Bosons with density-assisted hopping on the strained honeycomb lattice at filling 1/2

Each site of the infinite strained honeycomb lattice (zigzag chains, joined by vertical bonds) holds any number of bosons, n = b†b. A site has 2 zigzag bonds and 1 vertical bond.
H = −Σ_zigzag K_ij − 2 Σ_vertical K_ij + Σ u_i, with K_ij = b_i†b_j + 0.05b_i†(n_i + n_j)b_j + h.c. and u = 2n(n − 1).
Bound e, the lowest energy per site at mean density ⟨n⟩ = 1/2.

Bounds and percentage ranges are rounded outwards (lower ends down, upper ends up). Gaps and other percentages come from the printed numbers.

Anderson's bound writes H as a sum of overlapping cluster Hamiltonians h, each at least its lowest level. A chemical potential handles the density: replacing u by v = u + 3n shifts e by 1.5. Each h conserves N = Σ n, so small N can be diagonalized (levels at or near the minimum are rounded down, to certified floors). For the tail of large N, h is bounded by a sum of one-site floors, since K_ij ≤ κ_i + κ_j with κ = 0.95n + 0.1n².
A zigzag bond has h = −K₁₂ + ¼(v₁ + v₂). On |1, 1⟩, |2, 0⟩ (symmetrized) it is [3/2, −2.1; −2.1, 5/2]. For N = 0…2 the lowest levels are 0, −0.2501, −0.159. For whole n the floor is 0.4n² − 0.7n ≥ 0.6n − 1 on each end, so h ≥ 0.6N − 2, which is at least −0.2 from N = 3 on.
A vertical bond has 2 times the h of a zigzag bond.
So e ≥ −1.5 − 0.2501 + 1/2 × (−0.5002) ≥ −2.001.

For the star of bonds around a site, let h be 0.58u + 1.61n at the centre, plus the mean of 0.2u + 0.88n − K over its 2 zigzag neighbours, plus 0.22u + 0.86n − K for its vertical neighbour. For N = 0…6 the lowest levels are 0, −0.173, −0.1755, −0.045, 0.213, 0.601, 1.119. For whole n the floor is 0.96n² − 1.45n ≥ 0.6n − 1.09 on the centre, 0.15n² − 0.235n ≥ 0.6n − 1.155 on each of 2 tips and 0.34n² − 0.53n ≥ 0.6n − 0.9 on one tip, so h ≥ 0.6N − 4.3, which is at least −0.1 from N = 7 on. The stars add up to H with u replaced by u + 3.35n, so e ≥ −1.675 − 0.1755 ≥ −1.851.

Trial states bound e from above. The best Gutzwiller product of one-site states that was found has probabilities P(0), P(1), … ≈ 0.565, 0.373, 0.058, 0.004, <0.001, … with |⟨b⟩| = 0.69. From its unrounded amplitudes, on-site energy 0.2774 and hopping −1.9953 give e ≤ −1.717. Products of clusters of 2 sites, holding all the vertical bonds, give −1.732. Those of 4 sites, holding 1/4 of the zigzag bonds and all the vertical bonds, give −1.736.

In the table, a cluster's bonds first have equal weights within a class, each with its share of its ends. Then each u, n and bond gets its own weight. The chemical potential is optimized for every entry. Sectors up to the listed N are certified one by one, on symmetric states, which hold the lowest level by Perron–Frobenius. A double star is a bond and every bond that touches it. Gaps from the reweighted bounds to −1.736 are relative to T = 1.98, the size of the hopping energy in the cluster product.
clusters | sites | N ≤ | states in the largest sector | e ≥ (equal) | e ≥ (reweighted) | gap | seconds
bonds | 2, 2 | 24 | 13 | −2.001 | −2.001 | 13% | 0.2
stars | 4 | 6 | 50 | −1.852 | −1.851 | 5.8% | 0.1
double stars | 6, 6 | 11 | 2184 | −1.817 | −1.811 | 3.8% | 2
hexagons | 6 | 9 | 518 | −1.821 | −1.821 | 4.3% | 0.3

Once averaged over the lattice's symmetries, a state has the same ⟨n⟩, ⟨u⟩ and ⟨K⟩ throughout each class, and reweighting exploits that. The optimum of the equally weighted double stars has these uncertified averages:
part | averages | its best share of the class's u or K
α: 2 sites of degree 3 | ⟨n⟩ = 0.50, ⟨u⟩ = 0.176 | 0.33
β: 2 sites of degree 1 | ⟨n⟩ = 0.51, ⟨u⟩ = 0.154 | 0.10
γ: 2 sites of degree 1 | ⟨n⟩ = 0.49, ⟨u⟩ = 0.149 | 0.03
1 zigzag bond α–α | ⟨K⟩ = 0.93 | 0.28
2 vertical bonds α–β | ⟨K⟩ = 1.02 | 0.48
2 zigzag bonds α–γ | ⟨K⟩ = 0.98 | 0.17
δ: 2 sites of degree 3 | ⟨n⟩ = 0.50, ⟨u⟩ = 0.192 | 0.41
ε: 4 sites of degree 1 | ⟨n⟩ = 0.50, ⟨u⟩ = 0.174 | 0.13
4 zigzag bonds δ–ε | ⟨K⟩ = 1.00 | 0.55
1 vertical bond δ–δ | ⟨K⟩ = 0.99 | 0.52
After reweighting, ⟨u⟩ = 0.184 on sites, ⟨K⟩ = 0.99 on zigzag bonds and ⟨K⟩ = 1.00 on vertical bonds. Leaving the weights of n, of u or of the bonds unoptimized gives −1.813, −1.814 or −1.816. With all weights free, also making equivalent sites agree on every P(n) up to n = 4 adds nothing visible. Thus −1.811 ≤ e ≤ −1.736, and the Gutzwiller bound is too high by 0.95% to 4.8% of T.

With the hopping scaled by s, using reweighted double stars:
s | e ≥ | Gutzwiller e ≤ | its largest |⟨b⟩|
1/4 | −0.383 | −0.321 | 0.62
1/2 | −0.835 | −0.751 | 0.67
3/4 | −1.317 | −1.224 | 0.69
5/4 | −2.313 | −2.220 | 0.70
As e is concave in s, the true hopping energy at s = 1 is at least (−2.313 + 1.736)/0.25 = −2.308 and at most (−1.736 + 0.383)/0.75 = −1.804.